Quantum free energy of a crystal with the face-centred cubic structure at T = 1/10

An infinite crystal has lattice vectors (0, 1, 1), (1, 0, 1) and (1, 1, 0), with A of mass 1 at (0, 0, 0). Each pair along a unit vector n has energy ½κ(n·(u − u′))² in its displacements, with κ = 1 at distance √2. With ħ and Boltzmann's constant 1, bound W, the excess of the quantum over the classical free energy per mode.

Bounds are rounded outwards (lower ones down, upper ones up), and the gaps between them come from the printed numbers.

W is the mean of g = T ln(sinh y/y), y = 5√x, over the eigenvalues x = ω² of D, the matrix of force constants. As a sum of T ln(1 + x/ν²) over Matsubara frequencies ν, g(x) has derivatives of alternating sign. Since (a − b)² ≤ 2a² + 2b² for each spring, x is at most twice the highest ω² of one atom with the rest clamped, so x ≤ 8.

Each site has twelve springs, so its own block of D has eigenvalues 4, 4, 4 and it adds to tr D² 3×4² + 12×1 = 60.

For k = 0, 1, …, the moments mₖ = ⟨xᵏ⟩ begin 1, 4, 20, 114, 703, 4549, 30353, 827031/4. The means of (8 − x)xᵏ begin 4, 12, 46, 209, 1075, 6039.

A Gauss, Radau or Lobatto rule replaces the spectrum by a few weighted nodes with the same moments up to order K, fixing none, one or both ends of x's range as nodes. The others are the roots of a polynomial that is orthogonal under the weight which vanishes at those ends. The rule integrates a Hermite interpolant of g, whose remainder has one sign, so rules with a node at 0 give lower bounds and the others upper bounds.
K = 1: Lobatto gives (1/2) g(0) + (1/2) g(8), so W ≥ 0.539.
   Gauss gives g(4), so W ≤ 0.701.
K = 2: Radau gives (1/5) g(0) + (4/5) g(5), so W ≥ 0.645.
   Radau gives (4/5) g(3) + (1/5) g(8) ≈ 0.465 + 0.216, so W ≤ 0.681.
K = 3: Lobatto gives (5/46) g(0) + (432/575) g(23/6) + (7/50) g(8) ≈ 0 + 0.512 + 0.151, so W ≥ 0.663.
   Gauss, from the roots of 2x² − 17x + 28, gives 0.56202 g((17 − √65)/4) + 0.4380 g((17 + √65)/4) ≈ 0.2681 + 0.4071, so W ≤ 0.676.
K = 4: Radau, from the roots of 2x² − 19x + 38, gives (1/19) g(0) + 0.60614 g((19 − √57)/4) + 0.34123 g((19 + √57)/4) ≈ 0 + 0.3413 + 0.3287, so W ≥ 0.6700.
   Radau, from the roots of 10x² − 71x + 98, gives 0.43388 g((71 − √1121)/20) + 0.48377 g((71 + √1121)/20) + (7/85) g(8) ≈ 0.1836 + 0.4015 + 0.0889, so W ≤ 0.6740.
K = 5: Lobatto, from the roots of 392x² − 3286x + 5769, gives 0.036315 g(0) + 0.52854 g(2.503) + 0.37922 g(5.8796) + (511/9138) g(8) ≈ 0 + 0.27215 + 0.33886 + 0.06039, so W ≥ 0.6714.
   Gauss, from the roots of 56x³ − 678x² + 2305x − 2044, gives 0.25535 g(1.3895) + 0.48265 g(3.7941) + 0.26200 g(6.9236) ≈ 0.08750 + 0.32675 + 0.25902, so W ≤ 0.6733.
K = 6: Radau, from the roots of 2044x³ − 27692x² + 112110x − 130561, gives 0.02256 g(0) + 0.383836 g(2.02979) + 0.372676 g(4.45598) + 0.220932 g(7.06218) ≈ 0 + 0.171459 + 0.279689 + 0.221096, so W ≥ 0.67224.
   Radau, from the roots of 1676x³ − 18188x² + 54050x − 40559, gives 0.180943 g(1.14504) + 0.485667 g(3.29725) + 0.299114 g(6.40974) + 0.034276 g(8) ≈ 0.053921 + 0.300144 + 0.281982 + 0.037017, so W ≤ 0.67307.

Gaps are relative to the last row's midpoint, W ≈ 0.673, and some odd K are skipped.
K | W ≥ | W ≤ | gap/W
6 | 0.67224 | 0.67307 | 0.12%
7 | 0.67251 | 0.67294 | 0.064%
8 | 0.67265 | 0.67288 | 0.034%
10 | 0.672764 | 0.672828 | 0.0095%
12 | 0.672792 | 0.672814 | 0.0033%
These rules and 12 exact moments took 0.1 s. The Wigner–Kirkwood series begins 5/3 − 125/18 + 11875/189 − 2196875/3024 ≈ −668.9, with growing terms. Over a range of T, K = 8 gives:
T | W ≥ | W ≤
2/5 | 0.344689 | 0.344690
1/5 | 0.519652 | 0.519667
1/10 | 0.67265 | 0.67288
1/20 | 0.78335 | 0.78402
1/40 | 0.8558 | 0.8570

The derivatives of √x alternate too, so the K = 12 rules put the zero-point energy per mode at 0.96375 ≤ ⟨ω⟩/2 ≤ 0.96425.